Temple's bound by hand for the lowest S level of charges −2, −1, +8 with masses 3, 1, 27

Particles 1, 2 and 3 have charges −2, −1, +8 and masses 3, 1, 27, and move in continuous space. With ħ = 1,
H = p₁²/6 + p₂²/2 + p₃²/54 − 16/r₁ − 8/r₂ + 2/r₁₂,
where r₁ and r₂ are measured from particle 3 and p₃ = −p₁ − p₂.
The S sector has L = 0 and even parity. Its continuum starts at E∞ = −345.6, the 1s energy of the pair (1, 3), whose reduced mass is 2.7. Enclose its lowest level E₁ with a single exponential, relative to the binding energy B = E∞ − E₁.

Bounds are rounded outwards (lower ones down, upper ones up). Gaps and the final percentages come from the printed numbers.

Removing the recoil. Particle 3's kinetic energy and a share of particle 1's attraction form a hydrogenic problem, so p₃²/54 − 1.6/r₁ ≥ −27 × 1.6²/2. That leaves an atom with a fixed centre:
H ≥ H′ = p₁²/6 + p₂²/2 − 14.4/r₁ − 8/r₂ + 2/r₁₂ − 34.56

The next level. Removing the positive term 2/r₁₂ lowers the first levels to −377.6 (1s1s), −353.6 (1s2s) and −349.155… (1s3s). On 1s1s and 1s2s, r₁₂ has the matrix D ≈ [0.1916, −0.06899; −0.06899, 0.7511], and by Cauchy–Schwarz 1/r₁₂ is at least the operator that is D⁻¹ on them and 0 elsewhere (Bazley's projection). Adding 2D⁻¹ to their energies gives [−366.805, 0.992; 0.992, −350.846], with eigenvalues −366.87 and −350.78. 1s3s and the higher states stay put, so, rounding down, E₂ ≥ −350.8. With no level in between, (H − E₁)(H + 350.8) ≥ 0, which is Temple's E₁ ≥ ⟨H⟩ − σ²/(−350.8 − ⟨H⟩) for a state with ⟨H⟩ < −350.8 and variance σ².

An uncorrelated function. Take φ = exp(−43.2r₁ − 6r₂), with θᵢ the angle at particle i:
Hφ/φ = −5464/15 − 16/(9r₂) + 2/r₁₂ − 9.6 cos θ₃.
Here ⟨1/r₂⟩ = 6, ⟨1/r₁₂⟩ ≈ 5.8324 and ⟨cos θ₃⟩ = 0, so ⟨H⟩ ≈ −364.2667 − 10.6667 + 11.6648 = −363.2686, which rounds up to −363.26. Also ⟨1/r₁₂²⟩ ≈ 64.677, ⟨1/r₂²⟩ = 72, ⟨1/(r₂r₁₂)⟩ = 99792/1681, ⟨cos² θ₃⟩ = 1/3 and ⟨cos θ₃/r₁₂⟩ = 38880/68921. The covariances of 1/r₂, 1/r₁₂ and cos θ₃ are
[36.00, 24.37, 0; 24.37, 30.66, 0.5641; 0, 0.5641, 0.3333].
Weighted by the coefficients in Hφ/φ, the diagonal gives 113.78 + 122.64 + 30.72 and the cross terms −194.96, so σ² ≈ 72.2. Subtracting 72.2/12.46 gives −369.06 ≤ E₁ ≤ −363.26.

For scale, a separate calculation with 111 Hylleraas terms gives −363.3243 ≤ E₁ ≤ −363.3227, whose upper end gives B ≈ 17.7. These are several choices of exp(−αr₁ − βr₂ + γr₁₂), some tuned on a coarse grid:
choice | α, β, γ | E₁ ≤ | σ² | E₁ ≥ | gap/B
hydrogenic | 43.2, 54/7, 0 | −361.68 | 199.8 | −380.05 | 1.0
tuned for ⟨H⟩ at γ = 0 | 43.2, 6, 0 | −363.26 | 72.2 | −369.06 | 0.33
tuned for Temple at γ = 0 | 43.2, 6, 0 | −363.26 | 72.2 | −369.06 | 0.33
tuned for ⟨H⟩ | 43.2, 6, −0.05 | −363.26 | 72.4 | −369.08 | 0.33
tuned for Temple | 43.2, 6, 0 | −363.26 | 72.2 | −369.06 | 0.33
exact cusps | 43.2, 54/7, 1.5 | −362.57 | 369 | −394.0 | 1.8

One more term, ψ = (1 + t f) exp(−43.2r₁ − 6r₂), with t chosen for the lower bound:
f | t | E₁ ≤ | σ² | E₁ ≥ | gap/B
r₁₂² | −0.5 | −363.22 | 64.35 | −368.41 | 0.29
r₁r₂ cos θ₃ | 1.4 | −363.298 | 56.2 | −367.80 | 0.25
r₂² | 5 | −361.59 | 62.0 | −367.34 | 0.32
The table leaves out f = r₁₂, (r₁ − r₂)², r₁r₂, r₁, r₂ and (r₁₂ − r₂), each of which removes under 3% of the lower bound's error. For f = r₂², in Lehmann's form, E₁ ≥ −350.8 + ‖(H + 350.8)ψ‖²/⟨ψ|H + 350.8|ψ⟩ ≈ −350.8 − (227.6 + 26.68t + 1.742t²)/(12.47 + 2.134t + 0.05324t²), which at t = 5 is at least −367.34.

Measured from −363.3227, that function's upper bound is 9.8% of B higher and its lower bound 23% lower, against 81% without repulsion. Bazley's small matrix itself gives E₁ ≥ −366.9, which is 20% lower, and so beats every Temple bound from these one- and two-term functions.